A two-dimensional donor in a disc with a magnetic field and a Neumann wall: local-energy bounds

In effective atomic units, H = ½(−i∇ + A)² − 1/r acts in the 2D continuum region r < 10, with ∂ψ/∂r = 0 at r = 10. The vector potential A_φ = 0.05r describes a uniform field B = 0.1. States go as e^(imφ). Bound E, the lowest level with m = −2, from both sides. Levels are counted within that sector.

Bounds are rounded outwards (lower ones down, upper ones up). Gaps come from the printed numbers.

Here ½(m/r + A_φ)² = 2/r² − 0.1 + 0.00125r².

Put r = 10x and write the radial function as r² f(x). On 0 < x < 1,
  Hf = [−x f″ − 5f′ − (20 + 20x − 25x³)f]/(200x).
The boundary condition is f′(1) = −2f(1). If f > 0 inside, E lies between the extremes of the local energy e = Hf/f (Barta). For e to stay finite, f needs f′(0) = −4f(0) (the cusp).

For f = a₀ + a₁x + a₂x² that means 4a₀ + a₁ = 0 and 2a₀ + 3a₁ + 4a₂ = 0, so f = 2 − 8x + 5x². It has a zero between 0 and 1/2, since f(1/2) = −3/4, and gives no bound.

Degree 6 allows:
  f = 77 − 308x + 551x² − 568x³ + 359x⁴ − 132x⁵ + 22x⁶,
  f′ = −308 + 1102x − 1704x² + 1436x³ − 660x⁴ + 132x⁵,
  f″ = 1102 − 3408x + 4308x² − 2640x³ + 660x⁴,
  200x·Hf = −1992x + 7068x² − 9223x³ + 2420x⁴ + 7915x⁵ − 12000x⁶ + 8535x⁷ − 3300x⁸ + 550x⁹,
  e = (−1992 + 7068x − 9223x² + 2420x³ + 7915x⁴ − 12000x⁵ + 8535x⁶ − 3300x⁷ + 550x⁸)/(15400 − 61600x + 110200x² − 113600x³ + 71800x⁴ − 26400x⁵ + 4400x⁶).
Expand both polynomials in x^j(1 − x)^(8 − j):
j | numerator | denominator | ratio
0 | −1992 | 15400 | −0.1294
1 | −8868 | 61600 | −0.1440
2 | −15523 | 110200 | −0.1409
3 | −16042 | 116400 | −0.1378
4 | −10390 | 78800 | −0.1319
5 | −4772 | 35200 | −0.1356
6 | −1468 | 10600 | −0.1385
7 | −268 | 2000 | −0.1340
8 | −27 | 200 | −0.1350
The denominators are positive, so f has no other zero and e is a weighted mean of the ratios. Rows 1 and 0, rounded outwards, prove −0.1440 ≤ E ≤ −0.1293. Subdivision sharpens that to −0.1391 ≤ E ≤ −0.1293, with e least near x = 0.35.

Degree 8 does better:
  f = 240 − 960x + 1745x² − 1963x³ + 1643x⁴ − 1146x⁵ + 635x⁶ − 229x⁷ + 38x⁸,
  f′ = −960 + 3490x − 5889x² + 6572x³ − 5730x⁴ + 3810x⁵ − 1603x⁶ + 304x⁷,
  f″ = 3490 − 11778x + 19716x² − 22920x³ + 19050x⁴ − 9618x⁵ + 2128x⁶,
  200x·Hf = −6540x + 25523x² − 42216x³ + 33970x⁴ − 4415x⁵ − 21222x⁶ + 29307x⁷ − 24830x⁸ + 15115x⁹ − 5725x¹⁰ + 950x¹¹,
  e = (−6540 + 25523x − 42216x² + 33970x³ − 4415x⁴ − 21222x⁵ + 29307x⁶ − 24830x⁷ + 15115x⁸ − 5725x⁹ + 950x¹⁰)/(48000 − 192000x + 349000x² − 392600x³ + 328600x⁴ − 229200x⁵ + 127000x⁶ − 45800x⁷ + 7600x⁸).
Expand both polynomials in x^j(1 − x)^(10 − j):
j | numerator | denominator | ratio
0 | −6540 | 48000 | −0.13625
1 | −39877 | 288000 | −0.13846
2 | −106809 | 781000 | −0.13676
3 | −169730 | 1247400 | −0.13607
4 | −178141 | 1304400 | −0.13657
5 | −130620 | 945800 | −0.13811
6 | −66700 | 487000 | −0.13696
7 | −24136 | 177200 | −0.13621
8 | −6128 | 44600 | −0.13740
9 | −988 | 7200 | −0.13722
10 | −83 | 600 | −0.13833
Rows 1 and 3, rounded outwards, prove −0.13847 ≤ E ≤ −0.13606.

The next level in the sector is Δ ≈ 0.113 higher. Polynomials fitted to flatten e about a numerical solution's energy, checked exactly, give:
degree | lower | upper | gap/Δ | seconds
4 | −0.170 | −0.081 | 0.79 | 0.008
6 | −0.1394 | −0.1344 | 0.044 | 0.009
8 | −0.13717 | −0.13694 | 0.0020 | 0.01
10 | −0.1370572 | −0.1370538 | 3.0e-5 | 0.02
13 | −0.137055488 | −0.137055469 | 1.7e-7 | 0.03

At E ≈ −0.13706 the eigenfunction's series begins 1 − 4x + 7.28x² − 8.35x³ + 7.69x⁴ − 7.01x⁵, and f/240 begins 1 − 4x + 7.27x² − 8.18x³ + 6.85x⁴ − 4.78x⁵. The printed f of degree 8 has ⟨r⟩ ≈ 5.817, against 5.823 for the eigenfunction (both uncertified). Its bounds are 0.021 Δ apart, while its mean energy is only 3.1e-6 Δ above E (from unrounded values).

Local-energy bounds on the lowest level at five values of m:
m | lower | upper
1 | −0.15940 | −0.15939
0 | −1.99954 | −1.99953
−1 | −0.25940 | −0.25939
−2 | −0.13706 | −0.13705
−3 | −0.11052 | −0.11051
So E lies above the lowest levels of m = 1, 0 and −1, and below every level of m = −3.